Raising a lower bound with batches of operators: 6 electrons in 6 orbitals of formyl fluoride with the three bonds at C each 24° out of plane

Formyl fluoride (CHFO, SMILES O=CF), with the three bonds at C each 24° out of plane. Bond lengths in Å: O–C 1.17; C–F 1.34. We keep 6 electrons in 6 localized RHF/6-31G* orbitals, and freeze the other 18. Filled in the mean field: 1 = σ(C–F), 2 = p(F), 3 = π(O–C). Empty: 4 = π*(O–C), 5 = σ*(C–F), 6 = outer p(F). Outer orbitals lie beyond the valence shells.

Let a_p and b_p remove an up and a down electron from orbital p, and E_pq = a_p†a_q + b_p†b_q. Then H = Σ h_pq E_pq + ½ Σ (pq|rs) (E_pq E_rs − δ_qr E_ps) is defined by these rounded integrals, with h_pq = h_qp and (pq|rs) = (qp|rs) = (rs|pq). Any others are set to zero. That can drop small repulsion integrals. With that and the rounding, this H is only a model of the active space. Energies are in millihartree.
h11 = −4246, h22 = −3552, h33 = −2464, h44 = −2234, h55 = −2630, h66 = −1592, h12 = 62, h13 = 44, h14 = −56, h15 = 375, h16 = 37, h23 = −86, h24 = −155, h25 = 3, h26 = 563, h34 = 151, h35 = −42, h36 = −70, h45 = 87, h46 = 155, h56 = 3
(11|11) = 943, (11|22) = 752, (11|33) = 360, (11|44) = 425, (11|55) = 699, (11|66) = 630, (22|22) = 870, (22|33) = 294, (22|44) = 343, (22|55) = 557, (22|66) = 720, (33|33) = 579, (33|44) = 546, (33|55) = 425, (33|66) = 289, (44|44) = 572, (44|55) = 486, (44|66) = 330, (55|55) = 642, (55|66) = 495, (66|66) = 641
(12|12) = 72, (15|15) = 171, (16|16) = 22, (24|24) = 28, (25|25) = 24, (26|26) = 167, (34|34) = 169, (35|35) = 15, (45|45) = 28, (46|46) = 19, (56|56) = 22
(11|14) = 22, (11|15) = −143, (11|23) = 15, (11|24) = 54, (11|26) = −170, (11|34) = −75, (11|35) = 16, (11|36) = 19, (11|45) = −13, (11|46) = −58, (22|14) = 21, (22|15) = −187, (22|24) = 101, (22|26) = −223, (22|34) = −41, (22|36) = 25, (22|46) = −77, (33|15) = 59, (33|24) = −39, (33|34) = 73, (33|46) = 25, (33|56) = −12, (44|15) = 67, (44|24) = −35, (44|26) = −23, (44|46) = 24, (55|15) = −15, (55|23) = 13, (55|24) = 14, (55|26) = −105, (55|34) = −76, (55|46) = −20, (66|14) = 15, (66|15) = −137, (66|24) = 75, (66|26) = −164, (66|34) = −40, (66|36) = 19, (66|46) = −58
(12|16) = −15, (12|25) = −29, (12|45) = −19, (12|56) = 34, (14|15) = −12, (14|45) = 12, (15|24) = −51, (15|26) = 102, (15|34) = −24, (15|46) = 35, (16|25) = 19, (23|34) = −25, (24|26) = −48, (24|46) = −18, (25|56) = −13, (26|46) = 39, (34|36) = 14, (35|45) = −16

E₀ is the lowest energy of this finite-basis H for 6 electrons with total spin 0. ⟨H⟩ is linear in the moments γ_pq = ⟨E_pq⟩ and Γ(pq|rs) = ⟨E_pq E_rs⟩ − δ_qr γ_ps, the spin-free one- and two-electron reduced density matrices (RDMs). As H is real, we can take the state to be real, with γ_pq = γ_qp and Γ(pq|rs) = Γ(rs|pq) = Γ(qp|sr). Minimizing ⟨H⟩ over all values of the moments that meet a chosen set of necessary conditions is a semidefinite program, and gives a lower bound (the variational 2-RDM method, or bootstrap).

Our operators are the excitations E_pq, the triplet excitations M_pq = √6 b_p†a_q, the singlet pairs S_pq = b_q a_p + b_p a_q, the triplet pairs T_pq = √6 a_q a_p, the hole pairs S† and T†, and c_p = √2 a_p and c†. The square roots only clear fractions. Averaging a state over all directions of its spin leaves γ and Γ unchanged, so we always do so, for trial states too. Then γ and Γ determine the averages of our operators' products.

The N-representability conditions that we impose are:
- Sum rules, two for the number of electrons and one for the total spin: Σ γ_pp = 6, Σ_r Γ(pq|rr) = 5γ_pq and Σ_r Γ(pr|rq) = −γ_pq.
- Box bounds: 0 ≤ γ_pp ≤ 2, 0 ≤ Γ(pp|qq) ≤ 4, and any other γ is within ±1 and Γ within ±2.
- ⟨A†A⟩ ≥ 0 for each single operator A above.
- The square O†O has ⟨O†O⟩ ≥ 0 for every real combination O of the operators in a chosen basis, so that their moment matrix ⟨A†B⟩ is positive semidefinite. It has a block for each type of operator, and the constant 1 counts as type E. Complete blocks give the P (S, T), Q (S†, T†) and G (E, M) conditions.

This H is small enough to diagonalize, so we do that first. To make a trial state, we take the main kets of the exact lowest state, and optimize and round their amplitudes. This trial state, which we don't normalize, gives an upper bound. In its kets, pq creates the singlet pair a_p†b_q† + a_q†b_p†, and pp creates a_p†b_p†.
ψ = 500|11 22 33⟩ − 98|11 22 44⟩ − 32|22 33 55⟩ − 24|11 33 66⟩ + 12|15 24 33⟩ − 11|15 26 33⟩ + 10|11 33 46⟩ + 9|11 22 35⟩ − 9|11 33 44⟩ − 9|16 22 33⟩ − 8|11 23 44⟩ − 7|11 22 34⟩ + 7|11 22 45⟩ − 7|11 24 33⟩ − 6|11 33 55⟩ − 6|14 22 33⟩ + 6|22 44 55⟩ − 5|11 22 36⟩ − 5|11 22 46⟩ + 5|11 44 66⟩ + 5|15 22 34⟩ + 5|22 33 45⟩ − 4|11 26 33⟩ + 4|12 33 56⟩ − 3|11 22 55⟩ + 3|13 22 44⟩ + 3|15 22 33⟩ + 3|15 26 44⟩ − 3|24 33 55⟩ + 2|12 33 55⟩ + 2|15 33 44⟩ + 2|16 22 44⟩ − 2|22 33 66⟩ + 2|26 33 55⟩ + 2|33 55 66⟩ + |15 23 44⟩ − |15 33 46⟩
Its energy is U ≈ −12725.631, and its correlation energy, counted from its first ket, is 74. The orbitals hold 1.98, 1.99, 1.92, 0.08, 0.02 and 0.01 electrons. By the gap we mean U minus the lower bound, and by a gain or loss a rise or fall of the lower bound. We also solve with complete blocks beforehand, and use that bound and E₀ to judge our progress and decide when to stop.

We start with these operators in the basis:
Complete blocks: S, S†, T, T†
The bound is then −12824.4.

For a large molecule, one solve for each operator is too slow, so here we add batches of up to 5. A candidate is an operator or small group that would give its block a negative eigenvalue at the minimizer, and its square is that of the lowest eigenvector. In each round we shortlist up to 80 candidates, by cheap estimates that use ψ. Choices are made before rounding, and ties or very near ties are broken arbitrarily. Gains, losses and computed bounds follow from the rounded gaps, so a very small gain or loss shows as zero. Moments, matrix entries, weights and other diagnostics are each rounded from unrounded values, so they can disagree in the last digits, or show as zero when small. Numbers are computed in floating point unless they are called proved. Proved bounds are rounded outwards, and the windows between them come from the printed numbers, as do percentages. By the minimizer we mean the optimal moments, taken near their analytic centre if they aren't unique.

If a square averages to −v at the minimizer, forcing it up to zero should raise the bound by about kv²/2, where k is its stiffness. A new operator often gains more than that, since it allows other squares too. One extra solve gives the stiffness of every square: 1/k = gᵀ(∇²Φ)⁻¹g, where g is the gradient of that average with respect to the independent moments, and Φ = −μ Σ log det is the interior-point solver's barrier, summed over the blocks and scalar inequalities, at the central path's point with μ = gap/200.

Candidates can overlap, if they push the minimizer the same way. With C_ij = g_iᵀ(∇²Φ)⁻¹g_j, the overlap of two is C_ij/√(C_ii C_jj), and a batch's joint estimate is the maximum of w·v − wᵀCw/2 over weights w ≥ 0. We fill batches in several ways: by violation per operator, by estimate per operator, by whatever adds most to the joint estimate per operator, and by estimate within each of the two most promising blocks, if that gives a full batch that is new. To offset the factors √6, we divide the violations in blocks M, T and T† by 3 before comparing them. We then solve again for each batch and keep the best. The gains of single candidates and pairs are shown only for comparison, and the pairs are mostly those with the lowest and highest overlaps.

The dual solution is a certificate: it writes ⟨H⟩ as the bound plus nonnegative terms, such as weighted squares. A term's slack is its value in ψ, so the slacks add up to the gap and show where the bound, or ψ, falls short. In a tight certificate, an operator's square can therefore have a large weight only if the operator nearly annihilates ψ. A certificate's split into squares isn't unique, so squares that we quote in different places can come from different splits.

Round 1. The gap is 98.8.
Terms with most slack, taking at most one from each block: the square of T12† + 0.36 T25† − 0.25 T16† + 0.13 T13† + … with weight 252 has 21; the square of T16 − 0.87 T56 − 0.49 T25 − 0.31 T45 + … with weight 89 has 15; the square of S12† − 0.87 S11† − 0.48 S22† − 0.4 S25† + … with weight 128 has 7.
The off-diagonal moments that lower the minimizer's energy most, relative to ψ, are Γ(15|26) = −0.49 (−0.10 in ψ; coefficient 204 in ⟨H⟩, counting every term with this moment), Γ(15|22) = 0.11 (0.02 in ψ; coefficient −374 in ⟨H⟩), Γ(15|15) = −0.30 (−0.13 in ψ; coefficient 171 in ⟨H⟩) and Γ(26|26) = −0.26 (−0.10 in ψ; coefficient 167 in ⟨H⟩).
The candidates in any of the batches:
add | lowest eigenvector of the enlarged matrix | eigenvalue −v | eigenvector's square in ψ | k | kv²/2 | gain
E15, E43, E62 | E15 + 0.2 E62 − 0.2 E43 | −0.17 | 0.15 | 530 | 7.7 | 14.7
E15, E62 | E15 + 0.2 E62 | −0.073 | 0.083 | 1400 | 3.7 | 7.0
E26, E34, E51 | 0.7 E26 − 0.6 E34 + 0.3 E51 | −0.19 | 0.16 | 270 | 4.9 | 11.7
E26, E51 | E26 + 0.2 E51 | −0.081 | 0.074 | 1500 | 4.9 | 10.2
M12, M13 | 0.9 M12 + 0.4 M13 | −0.014 | 0.036 | 670 | 0.1 | 0.2
M34, M36, M43 | 0.8 M34 + 0.5 M36 − 0.2 M43 | −0.041 | 0.0056 | 390 | 0.3 | 1.3
Some pairs of them:
one | other | overlap | gain from both
E15, E43, E62 | E26, E34, E51 | 0.71 | 39.1
E15, E43, E62 | M34, M36, M43 | −0.10 | 15.4
E15, E62 | E26, E51 | 0.83 | 28.6
The batches:
filled by | candidates | sum of estimates | joint estimate | gain
most violated | E26, E34, E51; E15, E62 | 8.6 | 6.1 | 31.3
highest estimates | E15, E43, E62; E26, E51 | 12.6 | 8.5 | 35.1
best joint estimate | E15, E43, E62; E26, E51 | 12.6 | 8.5 | 35.1
block M only | M34, M36, M43; M12, M13 | 0.4 | 0.4 | 1.4
We keep E15, E26, E43, E51 and E62. The new certificate has E51 in the square of E15 + 0.48 E26 + 0.17 E51 + 0.13 E62 + …, with weight 242, and its cross terms with E51 supply 39 of the coefficient 204 of Γ(15|26) in ⟨H⟩.

Round 2. The gap is 63.7.
Terms with most slack: the square of T12† + 0.34 T25† − 0.34 T16† + 0.13 T14† + … with weight 213 has 10; the square of T56 + 0.67 T25 − 0.61 T16 + 0.33 T45 + … with weight 78 has 8.
Off the diagonal, the energy is lowered most by Γ(15|22) = 0.16 (0.02 in ψ; coefficient −374 in ⟨H⟩), Γ(15|24) = 0.47 (0.09 in ψ; coefficient −102 in ⟨H⟩), Γ(11|24) = −0.36 (−0.05 in ψ; coefficient 108 in ⟨H⟩) and Γ(22|24) = −0.18 (−0.03 in ψ; coefficient 202 in ⟨H⟩).
The candidates in any of the batches:
add | eigenvector | −v | in ψ | k | kv²/2 | gain
E24 | 0.8 E24 − 0.4 E15 − 0.4 E26 − 0.3 E51 + … | −0.095 | 0.076 | 700 | 3.2 | 6.4
E34 | 0.9 E34 − 0.4 E15 + 0.2 E43 − 0.1 E51 + … | −0.068 | 0.016 | 850 | 2.0 | 4.0
E42 | 0.9 E15 + 0.3 E26 − 0.2 E42 + 0.1 E51 + … | −0.11 | 0.078 | 1600 | 10 | 18.3
E44 | 0.8 E15 + 0.4 E44 + 0.3 E26 + 0.1 E51 + … | −0.037 | 0.042 | 1900 | 1.3 | 4.2
E55 | 0.9 E26 − 0.4 E55 + 0.1 E62 + 0.09 E51 + … | −0.022 | 0.019 | 4200 | 1.0 | 2.4
E64 | 0.9 E15 + 0.3 E64 + 0.1 E51 + 0.1 E62 + … | −0.0081 | 0.030 | 2600 | 0.1 | 0.4
E66 | 0.9 E15 − 0.5 E66 + 0.1 E51 + 0.07 E62 + … | −0.023 | 0.022 | 6000 | 1.6 | 3.5
M12, M16, M56 | 0.7 M56 + 0.5 M12 + 0.5 M16 | −0.073 | 0.0080 | 540 | 1.4 | 1.7
M34, M43 | M34 − 0.2 M43 | −0.039 | 0.0067 | 470 | 0.4 | 1.0
Some pairs of them:
one | other | overlap | gain from both
E24 | E42 | 0.50 | 19.6
E24 | E64 | −0.43 | 10.6
E34 | M12, M16, M56 | 0.00 | 5.7
E66 | M12, M16, M56 | 0.60 | 3.8
The batches:
filled by | candidates | sum of estimates | joint estimate | gain
most violated | E42; E24; E34; E44; E66 | 18.1 | 15 | 30.5
highest estimates | E42; E24; E34; E66; E44 | 18.1 | 15 | 30.5
best joint estimate | E42; E55; E66; E34; E64 | 14.7 | 18 | 30.5
block M only | M12, M16, M56; M34, M43 | 1.8 | 1.5 | 2.1
We keep E24, E34, E42, E44 and E66.

Round 3. The gap is 33.2.
Slack in each block or other part of the certificate, leaving out any that rounds to zero: E 7.3, S 7.2, S† 7.6, T 5.0, T† 6.1.
Terms with most slack: the square of E15 + 0.71 E26 − 0.4 E66 + 0.17 E51 + … with weight 281 has 6; the square of T12† + 0.38 T25† − 0.37 T16† + 0.1 T14† + … with weight 221 has 3.4; the square of T56 − 0.41 T16 + 0.37 T25 + 0.25 T14 + … with weight 78 has 3.1.
The candidates in any of the batches:
add | eigenvector | −v | in ψ | k | kv²/2 | gain
1 | 0.7 E34 − 0.6 E15 + 0.4 E24 + 0.1 + … | −0.013 | 0.021 | 8100 | 0.7 | 1.4
E11, E33 | 0.5 E15 + 0.5 E26 − 0.4 E11 + 0.4 E33 + … | −0.080 | 0.018 | 2400 | 7.7 | 18.6
E22 | 0.6 E15 − 0.6 E34 − 0.4 E24 − 0.07 E22 + … | −0.019 | 0.026 | 6200 | 1.1 | 2.2
E41 | 0.7 E15 + 0.7 E26 − 0.2 E66 − 0.03 E41 + … | −0.0020 | 0.012 | 43000 | 0.1 | 0.4
E55 | 0.8 E26 − 0.5 E55 + 0.3 E66 − 0.1 E34 + … | −0.019 | 0.012 | 4000 | 0.7 | 2.3
E64 | 0.8 E15 + 0.4 E64 − 0.2 E66 + 0.2 E34 + … | −0.022 | 0.025 | 2200 | 0.5 | 2.1
M11, M33, M55 | 0.7 M11 − 0.5 M33 + 0.5 M55 | −0.047 | 0.0062 | 320 | 0.4 | 0.6
M15, M44 | 0.8 M44 − 0.6 M15 | −0.019 | 0.018 | 260 | <0.1 | 0.1
Some pairs of them:
one | other | overlap | gain from both
1 | E22 | 0.96 | 12.0
E11, E33 | E41 | −0.24 | 18.7
M11, M33, M55 | M15, M44 | 0.46 | 0.9
The batches:
filled by | candidates | sum of estimates | joint estimate | gain
most violated | E11, E33; E64; E55; E22 | 10.0 | 10 | 22.5
highest estimates | E11, E33; E22; E55; 1 | 10.2 | 9.4 | 19.8
best joint estimate | E11, E33; 1; E41; E64 | 9.0 | 11 | 21.5
block M only | M11, M33, M55; M15, M44 | 0.4 | 0.4 | 0.9
We keep E11, E22, E33, E55 and E64.

Round 4. The gap is 10.69.
Off the diagonal, the energy is lowered most by Γ(26|26) = −0.14 (−0.10 in ψ; coefficient 167 in ⟨H⟩), Γ(15|15) = −0.17 (−0.13 in ψ; coefficient 171 in ⟨H⟩) and Γ(15|22) = 0.027 (0.018 in ψ; coefficient −374 in ⟨H⟩).
The candidates in any of the batches:
add | eigenvector | −v | in ψ | k | kv²/2 | gain
E14 | 0.8 E14 − 0.5 E15 + 0.4 E26 − 0.2 E34 + … | −0.0067 | 0.0027 | 4400 | 0.10 | 0.15
E16 | 0.8 E16 + 0.6 E34 + 0.1 E43 + 0.1 E15 + … | −0.0056 | 0.0014 | 390 | 0.01 | 0.03
E23 | 0.7 E15 + 0.6 E23 − 0.4 E24 + 0.2 E64 + … | −0.0071 | 0.0065 | 4700 | 0.12 | 0.33
E25 | 0.7 E25 − 0.6 E34 − 0.3 E26 − 0.1 E15 + … | −0.0085 | 0.0016 | 540 | 0.02 | 0.23
E36 | 0.7 E36 + 0.5 E34 + 0.3 E24 − 0.2 E44 + … | −0.014 | 0.0037 | 2300 | 0.23 | 0.49
E41 | 0.9 E15 − 0.4 E34 + 0.1 E24 − 0.022 E41 + … | −0.00094 | 0.0021 | 130000 | 0.06 | 0.20
E46 | 0.6 E46 + 0.5 E26 − 0.3 E24 + 0.3 E15 + … | −0.0050 | 0.0036 | 17000 | 0.21 | 0.57
M11, M55 | 0.7 M11 + 0.7 M55 | −0.024 | 0.0040 | 3100 | 0.89 | 0.99
M15, M51 | M15 − 0.08 M51 | −0.022 | 0.0043 | 3000 | 0.73 | 0.79
Some pairs of them:
one | other | overlap | gain from both
E16 | E23 | 0.11 | 0.38
E16 | E41 | −0.06 | 0.26
E41 | M15, M51 | −0.27 | 1.14
M11, M55 | M15, M51 | 0.79 | 1.01
The batches:
filled by | candidates | sum of estimates | joint estimate | gain
most violated | E36; E25; E23; E14; E16 | 0.48 | 0.45 | 2.06
highest estimates | M11, M55; M15, M51; E36 | 1.85 | 1.1 | 1.34
best joint estimate | M11, M55; E36; E46; E41 | 1.39 | 1.4 | 2.00
block E only | E36; E46; E23; E14; E41 | 0.72 | 0.77 | 1.75
We keep E14, E16, E23, E25 and E36. Since E23 puts an electron into the nearly full p(F), it nearly annihilates ψ, and its square averages to only 0.013 there. The new certificate has E23 in the square of E15 − 0.42 E24 + 0.31 E33 + 0.12 E23 + …, with weight 192.

Round 5. The gap is 8.63.
Terms with most slack: the square of E15 + 0.3 E26 − 0.26 E24 − 0.26 E34 + … with weight 390 has 1.0; the square of S22† + 0.89 S11† − 0.24 S26† − 0.23 S15† + … with weight 87 has 0.8; the square of S16 − 0.3 S25 + 0.21 S45 − 0.15 S66 + … with weight 131 has 0.7.
The candidates in any of the batches:
add | eigenvector | −v | in ψ | k | kv²/2 | gain
E13 | 0.8 E26 − 0.6 E13 + 0.1 E24 − 0.1 E14 + … | −0.0067 | 0.0061 | 1800 | 0.04 | 0.10
E35 | 0.6 E35 + 0.5 E34 − 0.4 E15 + 0.3 E36 + … | −0.0040 | 0.0015 | 5800 | 0.05 | 0.08
E41 | 0.9 E25 − 0.4 E15 + 0.1 E34 + 0.05 E41 + … | −0.0044 | 0.0020 | 25000 | 0.24 | 0.56
E46 | 0.6 E46 + 0.4 E26 + 0.3 E15 − 0.3 E24 + … | −0.0056 | 0.0020 | 19000 | 0.30 | 0.68
E52 | 0.8 E14 + 0.6 E25 + 0.1 E16 + 0.05 E52 + … | −0.0042 | 0.0025 | 9500 | 0.08 | 0.20
E61 | 0.7 E25 + 0.6 E16 − 0.3 E34 + 0.023 E61 + … | −0.00089 | 0.0026 | 110000 | 0.04 | 0.10
M11, M55 | 0.7 M11 + 0.7 M55 | −0.019 | 0.0040 | 3100 | 0.56 | 0.60
Some pairs of them:
one | other | overlap | gain from both
E13 | E61 | −0.01 | 0.19
E41 | E52 | 0.39 | 0.73
E46 | E52 | −0.07 | 0.87
E52 | M11, M55 | 0.19 | 0.75
The batches:
filled by | candidates | sum of estimates | joint estimate | gain
most violated | E13; E46; E41; E52; E35 | 0.71 | 0.61 | 1.50
highest estimates | E46; M11, M55; E41; E52 | 1.18 | 0.88 | 1.75
best joint estimate | E46; E41; M11, M55; E61 | 1.14 | 0.93 | 1.73
block E only | E46; E41; E52; E35; E61 | 0.71 | 0.60 | 1.52
We keep E41, E46, E52, M11 and M55.

Round 6. The gap is 6.88.
Slack by part: E 1.7, M 0.2, S 1.7, S† 1.4, T 1.0, T† 0.9.
Off the diagonal, the energy is lowered most by Γ(26|26) = −0.13 (−0.10 in ψ; coefficient 167 in ⟨H⟩), Γ(15|15) = −0.149 (−0.126 in ψ; coefficient 171 in ⟨H⟩) and Γ(16|25) = −0.04 (0.03 in ψ; coefficient 38 in ⟨H⟩).
The candidates in any of the batches:
add | eigenvector | −v | in ψ | k | kv²/2 | gain
E12, E21, E56, E65 | 0.7 E56 + 0.4 E12 − 0.4 E65 + 0.3 E46 + … | −0.0067 | 0.0033 | 9200 | 0.21 | 0.56
E13 | 0.6 E26 − 0.5 E13 − 0.4 E14 + 0.3 E16 + … | −0.0034 | 0.0049 | 2100 | 0.01 | 0.04
E53 | 0.7 E16 − 0.6 E14 + 0.3 E34 − 0.04 E53 + … | −0.0030 | 0.0031 | 9400 | 0.04 | 0.12
E61 | 0.8 E25 + 0.5 E16 − 0.1 E34 + 0.03 E61 + … | −0.0013 | 0.0036 | 65000 | 0.05 | 0.12
M15, M33, M51 | 0.7 M15 + 0.7 M33 − 0.05 M51 + … | −0.030 | 0.0042 | 560 | 0.25 | 0.29
M45 | 0.7 M11 + 0.7 M55 − 0.2 M45 | −0.0020 | 0.0043 | 18000 | 0.04 | 0.07
M53 | 0.7 M55 + 0.7 M11 − 0.017 M53 | −0.0015 | 0.0032 | 34000 | 0.04 | 0.07
Some pairs of them:
one | other | overlap | gain from both
E12, E21, E56, E65 | E13 | 0.30 | 0.61
E61 | M45 | 0.00 | 0.19
M15, M33, M51 | M53 | −0.07 | 0.36
M45 | M53 | 0.46 | 0.15
The batches:
filled by | candidates | sum of estimates | joint estimate | gain
most violated | E13; M15, M33, M51; E53 | 0.30 | 0.29 | 0.42
highest estimates | M15, M33, M51; E61; E53 | 0.34 | 0.34 | 0.48
best joint estimate | M15, M33, M51; E61; M53 | 0.34 | 0.37 | 0.47
block M only | M15, M33, M51; M53; M45 | 0.33 | 0.30 | 0.39
block E only | E61; E12, E21, E56, E65 | 0.26 | 0.25 | 0.69
We keep E12, E21, E56, E61 and E65.

Round 7. The gap is 6.19.
The candidates in any of the batches:
add | eigenvector | −v | in ψ | k | kv²/2 | gain
E13 | 0.5 E13 + 0.5 E14 − 0.4 E16 + 0.3 E24 + … | −0.0026 | 0.0049 | 6400 | 0.02 | 0.04
E35 | 0.6 E35 + 0.5 E36 − 0.4 E15 − 0.3 E26 + … | −0.0065 | 0.0010 | 4600 | 0.10 | 0.15
E45 | 0.5 E45 − 0.5 E46 + 0.4 E25 − 0.3 E21 + … | −0.0043 | 0.0048 | 8400 | 0.08 | 0.12
E53 | 0.8 E14 − 0.4 E16 − 0.3 E34 + 0.04 E53 + … | −0.0025 | 0.0021 | 12000 | 0.04 | 0.12
E54 | 0.8 E14 − 0.3 E16 + 0.2 E34 + 0.2 E54 + … | −0.0023 | 0.0045 | 6600 | 0.02 | 0.05
M15, M33 | 0.9 M33 + 0.5 M15 − 0.1 M11 − 0.04 M55 | −0.016 | 0.012 | 680 | 0.09 | 0.17
M15, M44, M51 | 0.8 M15 − 0.6 M44 + 0.1 M11 − 0.05 M51 + … | −0.027 | 0.0064 | 620 | 0.23 | 0.39
M33, M44 | 0.7 M33 + 0.5 M44 − 0.4 M11 − 0.1 M55 | −0.010 | 0.0088 | 3400 | 0.17 | 0.21
M34, M43 | 0.9 M34 + 0.3 M55 − 0.2 M43 + 0.08 M11 | −0.011 | 0.0042 | 3100 | 0.19 | 0.18
M53 | 0.7 M11 + 0.7 M55 − 0.017 M53 | −0.0015 | 0.0034 | 30000 | 0.03 | 0.06
Some pairs of them:
one | other | overlap | gain from both
E53 | M15, M33 | 0.00 | 0.28
E54 | M15, M44, M51 | 0.61 | 0.42
M15, M33 | M34, M43 | −0.14 | 0.39
M33, M44 | M34, M43 | 0.67 | 0.32
The batches:
filled by | candidates | sum of estimates | joint estimate | gain
most violated | E35; E45; M15, M44, M51 | 0.41 | 0.41 | 0.64
highest estimates | E35; M34, M43; M33, M44 | 0.46 | 0.29 | 0.43
best joint estimate | E35; M34, M43; M15, M33 | 0.38 | 0.40 | 0.53
block M only | M34, M43; M33, M44; M53 | 0.39 | 0.22 | 0.36
block E only | E35; E45; E53; E13; E54 | 0.26 | 0.20 | 0.54
We keep E35, E45, M15, M44 and M51. Since E45 takes an electron from the nearly empty σ*(C–F), it nearly annihilates ψ, and its square averages to only 0.014 there. The new certificate has E45 in the square of E45 − 0.78 E65 + 0.78 E25 − 0.75 E21 + …, with weight 15, and its cross terms with E45 supply −23 of the coefficient −38 of Γ(12|45) in ⟨H⟩.

Round 8. The gap is 5.55.
Terms with most slack: the square of S16 − 0.48 S25 + 0.18 S55 − 0.13 S15 + … with weight 123 has 0.6; the square of E26 + 0.94 E15 − 0.29 E24 + 0.27 E33 + … with weight 365 has 0.6.
The candidates in any of the batches:
add | eigenvector | −v | in ψ | k | kv²/2 | gain
E13 | 0.5 E14 + 0.5 E24 + 0.4 E13 − 0.3 E23 + … | −0.0027 | 0.0052 | 5900 | 0.02 | 0.05
E31 | 0.5 E45 − 0.4 E21 − 0.4 E65 − 0.1 E31 + … | −0.0011 | 0.0027 | 34000 | 0.02 | 0.05
E53 | 0.5 E26 + 0.5 E14 − 0.4 E34 + 0.04 E53 + … | −0.0023 | 0.0023 | 10000 | 0.03 | 0.11
E54 | 0.4 E45 + 0.4 E16 − 0.3 E55 − 0.2 E54 + … | −0.0014 | 0.0035 | 18000 | 0.02 | 0.05
E63 | 0.5 E24 + 0.5 E34 + 0.4 E15 + 0.024 E63 + … | −0.0010 | 0.0017 | 34000 | 0.02 | 0.07
M22 | 0.6 M15 + 0.6 M11 + 0.4 M55 + 0.3 M22 + … | −0.00085 | 0.0047 | 15000 | 0.01 | 0.01
M22, M33, M46, M66 | 0.6 M33 − 0.4 M22 + 0.4 M44 + 0.4 M46 + … | −0.013 | 0.0071 | 2100 | 0.18 | 0.25
M25 | 0.9 M15 + 0.3 M11 − 0.3 M25 + 0.2 M55 + … | −0.0014 | 0.0013 | 14000 | 0.01 | 0.03
M26 | 0.9 M15 + 0.2 M26 + 0.2 M11 + 0.07 M55 + … | −0.0010 | 0.0036 | 25000 | 0.01 | 0.03
M33 | 0.8 M33 + 0.5 M44 − 0.3 M15 − 0.2 M11 + … | −0.0068 | 0.0068 | 3900 | 0.09 | 0.14
M34, M43 | 0.8 M34 + 0.5 M15 + 0.2 M55 − 0.2 M43 + … | −0.013 | 0.0037 | 160 | 0.01 | 0.14
M62 | M15 + 0.1 M11 − 0.07 M44 − 0.025 M62 + … | −0.0035 | 0.0029 | 31000 | 0.19 | 0.17
Some pairs of them:
one | other | overlap | gain from both
E53 | M22, M33, M46, M66 | −0.09 | 0.38
E63 | M26 | 0.02 | 0.10
M22 | M33 | 0.63 | 0.15
M26 | M62 | 0.56 | 0.69
The batches:
filled by | candidates | sum of estimates | joint estimate | gain
most violated | E13; E53; M33; M34, M43 | 0.15 | 0.13 | 0.46
highest estimates | M62; M33; E53; E13; E31 | 0.35 | 0.28 | 0.51
best joint estimate | M62; M22, M33, M46, M66 | 0.37 | 0.37 | 0.42
block M only | M62; M33; M25; M26; M22 | 0.31 | 0.23 | 0.90
block E only | E53; E13; E31; E54; E63 | 0.11 | 0.08 | 0.34
We keep M22, M25, M26, M33 and M62. To see why M26 and M62 go together, note that M26|11 33 66⟩ = −M62|11 22 33⟩. These kets have amplitudes −24 and 500 in ψ, so they cancel in M26 − 0.048 M62. Its square averages to 0.0028 in ψ, against 0.016 for M26 alone. The new certificate has M62 in the square of M15 + 0.97 M26 + 0.26 M22 − 0.07 M62 + …, with weight 40, and its cross terms with M62 supply 11 of the coefficient 38 of Γ(16|25) in ⟨H⟩.

With 40 operators added, the bound is −12730.28 and the gap is 4.65. We stop here to keep the program small.

Gains from completing one block: E → 0.40; M → 1.05.
Completing every block, which gives all of P, Q and G, would leave a gap of 3.11. Adding the T1 and T2 conditions as well, ⟨O†O + OO†⟩ ≥ 0 for every cubic O, would leave 0.520.

The sum-of-squares certificate for the conditions that we chose, rounded to rational numbers and verified in exact arithmetic, proves E₀ ≥ −12730.28. These are some of its main squares:
weight | operator | slack
637 | E26 + 0.3 E15 + 0.16 E33 − 0.15 E24 + … | 0.43
474 | E15 + 0.17 E44 + 0.16 E33 − 0.14 E22 + … | 0.42
213 | E34 + 0.2 E43 + 0.17 E36 + 0.14 E33 + … | 0.21
137 | S22† + 0.23 S11† + 0.19 S24† − 0.07 S25† + … | 0.17
72 | S33† + 0.6 S34† − 0.2 S24† + 0.19 S44† + … | 0.17
35 | S44 + 0.24 S46 + 0.21 S33 + 0.2 S15 + … | 0.08
The sum E33 + E44 counts the electrons in π(O–C) and π*(O–C) together, and that number fluctuates much less than its parts: its variance is 0.0073 in ψ, against 0.15 for E44 alone.

With the trial state, we have proved −12730.28 ≤ E₀ ≤ −12725.63, a window of 4.65, or 6.3% of ψ's correlation energy. Our earlier diagonalization gave E₀ ≈ −12726.10, so the lower bound is off by 4.18 and the upper by 0.47.